Lattice gas on a chain with the infinite-range repulsion 256(3/4)ʳ, altered at short range

Each site of an infinite chain holds at most one classical particle, and every pair at distance r costs V(r) = 256(3/4)ʳ, except that V(3) = 144. Bound the least energy per site, E₀, over all configurations of density θ = 1/5, 3/11, 1/2 or 5/8.

Bounds, including those on the terms of a sum, are rounded outwards (lower ones down, upper ones up). Gaps come from the printed bounds.

Number the particles along the chain. The distance from one to its k-th successor is an integer with mean k/θ. If a potential U is convex, Jensen's inequality says that it costs least when that distance takes only the two nearest integers. Summing over k gives Hubbard's lower bound.

Here V = 192, 144, 144, 81, 243/4, 729/16, … is not convex, as its second difference is −63 at r = 3. The greatest convex U below V differs from it in U(3) = 225/2.

Another bound treats distances below R exactly, by a linear program over the frequencies of R-site windows. The positive tail can be dropped, or kept as a convex potential by extending it linearly inwards. For R = 4 the extension is 567/4, 243/2 and 405/4 at r = 1, 2 and 3, which leaves 201/4, 45/2 and 171/4 for the windows. Hubbard's bound on the convex part is then added to theirs.

At θ = 1/5, k = 1 costs at least U(5) = 60.75 per particle. Each further step in k adds 5 to the distances, and all those terms add at least 18.901. The sum, times θ, gives E₀ ≥ 15.930. Particles at ⌊k/θ⌋ repeat 10000 and have just these distances, at all of which U = V, so they are a ground state, and the same series, rounded up, gives E₀ ≤ 15.931.

At θ = 3/11, k = 1 to 3 cost at least (U(3) + 2U(4))/3 = 91.5, (2U(7) + U(8))/3 ≥ 31.324 and U(11) ≥ 10.812 per particle. Each further 3 in k adds 11 to the distances, and all those terms add at least 5.826. The sum, times θ, gives E₀ ≥ 38.035. The most even pattern, 10010001000 repeated, has E ≤ 40.900. Domains that repeat 1000 on 2/11 and 101000100010001000 on 9/11 of the chain do better, with E ≤ 38.460. So Hubbard's bound leaves a gap of 1.1% of that energy. The table gives the lower bounds from windows, with their gaps.

R | tail dropped | tail kept
4 | 5.818 (85%) | 38.035 (1.1%)
6 | 23.318 (39%) | 38.035 (1.1%)
8 | 28.866 (25%) | 38.294 (0.43%)
10 | 33.756 (12%) | 38.294 (0.43%)

So 38.294 ≤ E₀ ≤ 38.460.

At θ = 1/2, k = 1 costs at least U(2) = 144 per particle. Each further step in k adds 2 to the distances, and all those terms add at least 185.14. The sum, times θ, gives E₀ ≥ 164.57. Particles at ⌊k/θ⌋ repeat 10 and have just these distances, at all of which U = V, so they are a ground state, and the same series, rounded up, gives E₀ ≤ 164.58.

At θ = 5/8, k = 1 to 5 cost at least (2U(1) + 3U(2))/5 = 163.2, (4U(3) + U(4))/5 = 106.2, (U(4) + 4U(5))/5 = 64.8, (3U(6) + 2U(7))/5 ≥ 41.006 and U(8) ≥ 25.628 per particle. Each further 5 in k adds 8 to the distances, and all those terms add at least 44.192. The sum, times θ, gives E₀ ≥ 278.14. The most even pattern, 11011010 repeated, has E ≤ 293.90. Repeating 11101010 does better, with E ≤ 286.85. So Hubbard's bound leaves a gap of 3.0%.

R | tail dropped | tail kept
4 | 152.00 (47%) | 286.01 (0.29%)
6 | 211.68 (26%) | 286.65 (0.070%)
8 | 243.01 (15%) | 286.65 (0.070%)
10 | 263.47 (8.2%) | 286.65 (0.070%)

So 286.65 ≤ E₀ ≤ 286.85.

The linear programs took 0.3 s.